A particle in an octomino

· · · A ·
· · B C D
· E F · ·
G H · · ·

A to H are unit squares. Bound the lowest eigenvalue λ of the continuum −∇² in the lettered region, with ψ = 0 on its walls. Which shared edges matter most to the lower bound?

Bounds are rounded outwards (lower ones down, upper ones up). Gaps, losses and percentages come from the printed bounds.

Enlarging the region lowers λ, so the enclosing 5×4 box gives λ ≥ π²(1/25 + 1/16) ≥ 1.011. Rounding it into a disc of the same area 8 also lowers it (Faber–Krahn), so λ ≥ 2.4048²π/8 ≥ 2.271. Along a wall-to-wall chord of length ℓ, the kinetic energy is at least π²/ℓ² per unit probability. Summed over the axis-parallel chords through a point, 1/ℓ² is 1/9 + 1/4 = 13/36 in B and C; 1/4 + 1/4 = 1/2 in E, F and H; 1/9 + 1 = 10/9 in D; 1/4 + 1 = 5/4 in A and G. So λ ≥ 13π²/36 ≥ 3.564.

The inscribed 3×1 rectangle BCD gives λ ≤ 10π²/9 ≤ 10.97. A better trial state mixes the normalized ground states of four rectangles, each extended by zero: u₁ on BCD (3×1, level 10.97), u₂ on AC (1×2, level 12.34), u₃ on BF (1×2, level 12.34) and u₄ on EF (2×1, level 12.34). Where they overlap, (∫uᵢuⱼ, ∫∇uᵢ·∇uⱼ) is (0.429, 1.54) for u₁u₂; (0.214, 0.767) for u₁u₃; (0.360, 1.78) for u₃u₄. These are rounded to the safe side, and ψ = 10u₁ + 7u₂ + 4u₃ + 2u₄ has ∫ψ² ≥ 251.94 and ∫|∇ψ|² ≤ 2253.9, so λ ≤ 8.947.

Hersch's method gives each shared edge its own number p, and adds p∫ψ² over that edge to the energy on one side and −p∫ψ² on the other, which changes nothing in total. Each square then separates into intervals with these Robin coefficients at their ends (∞ at walls), and λ is at least the lowest square's level. The table gives each interval's two coefficients and its ground state, with rounded constants and coordinates measured within the square, and adds up the exact levels, each rounded down.

square | x ends: ground state | y ends: ground state | level ≥
A | (∞, ∞): sin(πx) | (−2.1, ∞): sinh(2.03(1−y)) | 9.86 − 4.12 = 5.74
B | (∞, 0.5): sin(1.84x) | (−0.1, ∞): sin(1.50(1−y)) | 3.37 + 2.26 = 5.63
C | (−0.5, 2.1): sin(0.596(1−x) + 0.28) | (∞, 2.1): sin(2.31y) | 0.35 + 5.33 = 5.68
D | (−2.1, ∞): sinh(2.03(1−x)) | (∞, ∞): sin(πy) | −4.12 + 9.86 = 5.74
E | (∞, −0.3): sin(1.35x) | (0.8, ∞): sin(1.96(1−y)) | 1.82 + 3.83 = 5.65
F | (0.3, ∞): sin(1.74(1−x)) | (∞, 0.1): sin(1.63y) | 3.03 + 2.66 = 5.69
G | (∞, −2.1): sinh(2.03x) | (∞, ∞): sin(πy) | −4.12 + 9.86 = 5.74
H | (2.1, ∞): sin(2.31(1−x)) | (∞, −0.8): sin(0.759y) | 5.33 + 0.57 = 5.90

Hence λ ≥ 5.63, set by B. Subdividing tightens this. Each row below uses the optimal p on its grid for the lower bound, and Rayleigh–Ritz with piecewise biquadratic functions for the upper one. Graded parts grow as 1:3:5:… from both ends.

parts per side | numbers p | functions | lower | upper | gap/upper | time
1 | 7 | 15 | 5.69 | 7.75 | 27% | 8 ms
2 equal | 46 | 93 | 6.62 | 7.65 | 13% | 10 ms
4 equal | 220 | 441 | 7.10 | 7.57 | 6.2% | 30 ms
8 equal | 952 | 1905 | 7.33 | 7.54 | 2.8% | 0.1 s
8 graded | 952 | 1905 | 7.41 | 7.53 | 1.6% | 0.1 s
16 graded | 3952 | 7905 | 7.487 | 7.518 | 0.41% | 0.5 s

The certificate's 5.63 closes 52% of the gap between the chords' 3.564 and the upper bound 7.518.

The undivided squares give 5.698 with optimal p. Here one edge at a time is held at p = 0, a plain Neumann cut, and the others are re-optimized.

edge | size of its best p | λ ≥ | loss
A–C | 2.11 | 4.622 | 1.076
G–H | 2.11 | 5.204 | 0.494
E–H | 0.88 | 5.304 | 0.394
B–C | 0.50 | 5.392 | 0.306
C–D | 2.11 | 5.395 | 0.303
E–F | 0.33 | 5.469 | 0.229
B–F | 0.07 | 5.635 | 0.063